69 electrons with spin and two valleys in a two-dimensional parabolic dot

N = 69 electrons with spin and two valleys have H = Σ½(pᵢ² + rᵢ²) + ΣV(rᵢⱼ) on ℝ², in oscillator units, with V = 0.25/r for each of 2346 pair distances r. E is the ground-state energy.

Bounds are rounded outwards (lower ones down, upper ones up). Gaps come from the printed numbers.

Filling shells gives 4 × 1 + 8 × 2 + 12 × 3 + 16 × 4 + 20 × 5 + 9 × 6 = 274 for V = 0, of which 273 is internal. Keeping fractions x of the internal kinetic energy and y of the trap leaves 273√(xy).

Tangent: convexity in r² gives 1/r ≥ 3/(2 × 3.3) − r²/(2 × 3.3³). Over 2346 pairs that uses 69 × 0.25/3.3³ = 0.48001 of the trap, so E ≥ 1 + 273√0.51999 + 879.75/3.3, at least 464.45.

Pairs: give them 0.05 of the kinetic energy and 0.5 of the trap, as 0.1p²/69 + 0.5r²/138 + 0.25/r each. Its levels are certified to be at least 0.1191 if even and 0.1192 if odd, and the Young diagram [4¹⁷,1] allows the most even pairs, (2346 − 459)/2 = 943.5. So E ≥ 1 + 273√(0.95 × 0.5) + 943.5 × 0.1191 + 1402.5 × 0.1192 ≥ 468.70. Giving them everything, as Hall and Post do, yields 406.17.

Onsager: centre a countercharge 69 on the centre of mass, ρ = 0, with surface density ∝ √(4.2² − ρ²). In the plane its potential is at least 51.75π(1 − ρ²/35.28)/4.2, and its self-energy is 1428.3π/4.2. Spreading each electron on a sphere of radius 4.2/√207 costs at most √207/4.2. As field energy is positive, ΣV + 0.54860 × ½Σρᵢ² ≥ 0.25 × (1602.549 − 236.366) up to rounding, so E ≥ 1 + 273√0.45140 + 341.546, at least 525.96.

From above, average the C(24, 9) determinants of least quanta at internal frequency Ω. By relative quanta q, with 1/r in units of √(πΩ/2):
q | pairs | ⟨1/r⟩ | product
0 | 229.333 | 1 | 229.333
1 | 496.042 | 1/2 | 248.021
2 | 311.701 | 1/2 | 155.851
3 | 469.045 | 3/8 | 175.892
4 | 234.890 | 3/8 | 88.084
5 | 296.265 | 5/16 | 92.583
6 | 123.304 | 5/16 | 38.533
7 | 124.046 | 35/128 | 33.919
8 | 37.588 | 35/128 | 10.278
9 | 21.667 | 63/256 | 5.332
10 | 2.119 | 63/256 | 0.521
The sum is 1078.347, so the energy is 1 + 136.5(Ω + 1/Ω) + 337.877√Ω, and Ω = 0.62 gives E ≤ 571.84.

Relative to the shift 571.84 − 274, the gaps are 36% for the tangent, 35% for pairs and 15% for Onsager, so 525.96 ≤ E ≤ 571.84.

For other N:
N | free | tangent point | tangent bound | radius | Onsager | Ω | upper
34 | 96 | 2.75 | 150.55 | 3.5 | 162.55 | 0.67 | 181.52
68 | 268 | 3.3 | 453.68 | 4.15 | 513.31 | 0.63 | 558.35
70 | 280 | 3.35 | 475.31 | 4.2 | 538.74 | 0.62 | 585.42
138 | 768 | 4.05 | 1408.03 | 5.05 | 1660.60 | 0.58 | 1767.76